A particle in a convex heptagon

The vertices are A(1, 0), B(3, 1), C(8, 5), D(7, 6), E(4, 7), F(2, 5) and G(0, 2). Bound the lowest eigenvalue λ of the continuum −∇² with hard walls.

Bounds are rounded outwards (lower ones down, upper ones up), and mean energies are rounded up. Gaps and errors come from the printed bounds.

Each side has a linear function d that vanishes on it, and a point's distance from it is d/|∇d|.

side | function | length | value at (4, 4) | length/distance
AB | d₁ = 2y + 1 − x | √5 | 5 | 1
BC | d₂ = 5y + 7 − 4x | √41 | 11 | 41/11
CD | d₃ = 13 − x − y | √2 | 5 | 2/5
DE | d₄ = 25 − x − 3y | √10 | 9 | 10/9
EF | d₅ = x + 3 − y | 2√2 | 3 | 4/3
FG | d₆ = 3x + 4 − 2y | √13 | 8 | 13/8
GA | d₇ = 2x + y − 2 | √5 | 10 | 1/2

The area is S = 27, the perimeter P = 21.8857, and the last column adds up to Q = 9.6967. As 4d₂ + d₄ + 17d₅ = 104, the inradius is R ≤ 104/(4√41 + √10 + 17√2) ≤ 1.970. With j = 2.4048255… the first zero of J₀, the classical inequalities for convex regions give:

name | inequality | bound
Hersch | λ ≥ (π/2R)² | 0.6357
Makai | λ ≥ (πP/4S)² | 0.4052
Faber–Krahn | λ ≥ πj²/S | 0.6729
Pólya–Szegő | λ ≤ j²Q/2S | 1.039
Pólya | λ ≤ (πP/2S)² | 1.622

Next, |∇ψ|² = (1/13)(2∂xψ − 3∂yψ)² + (1/13)(3∂xψ + 2∂yψ)². The longest chords in these directions are (26/23)×(2, −3) (between E and (144/23, 83/23)) and (19/8)×(3, 2) (between C and (7/8, 1/4)). On a chord t×v, the squared derivative along v costs at least π²/t², so λ ≥ π²(529/8788 + 64/4693) ≥ 0.7287.

Barta's bound is the infimum of −∇²φ/φ for a positive φ. With φ = d₂ d₃ d₅^0.9 d₆^0.1 d₇^0.9 that ratio is

0.18/d₅² + 1.17/d₆² + 0.45/d₇² + 2/(d₂d₃) + 16.2/(d₂d₅) + 4.4/(d₂d₆) + 5.4/(d₂d₇) + 0.2/(d₃d₆) + 5.4/(d₃d₇) − 0.9/(d₅d₆) − 1.62/(d₅d₇) − 0.72/(d₆d₇).

Exact Bernstein coefficients on 16 triangles show it to be at least 0.65. At (4.1, 4.7), where d = (6.3, 14.1, 4.2, 6.8, 2.4, 6.9, 10.9), it is 0.6515. This bound is below Faber–Krahn's.

Crouzeix–Raviart elements prove λ₂ ≥ 1.50, so Temple's bound is mean − variance/(1.50 − mean). The trial states are d₁d₂d₃d₄d₅d₆d₇ times a polynomial. The mean energy and variance below belong to the polynomial that is best for Temple, and Rayleigh's upper bound has its own.

degree | terms | mean | variance | Temple | Rayleigh | gap/Rayleigh | time
0 | 1 | 1.047 | 0.973 | no bound | 1.047 | – | 10 ms
1 | 3 | 1.050 | 0.754 | no bound | 1.009 | – | 10 ms
2 | 6 | 1.0084 | 0.648 | no bound | 0.9472 | – | 10 ms
4 | 15 | 1.0244 | 0.4611 | 0.0548 | 0.9260 | 94% | 20 ms
6 | 28 | 1.0318 | 0.34856 | 0.2873 | 0.9192 | 69% | 40 ms
8 | 45 | 1.0397 | 0.2803 | 0.4307 | 0.9165 | 53% | 70 ms

Lehmann–Goerisch with 951 quintic finite-element functions gives 0.9137249 ≤ λ ≤ 0.9137254. Measured from the latter, Temple's error at degree 8 is about 170 times Rayleigh's. At F, with 168.7°, ψ grows as r^1.07, but these polynomials as r².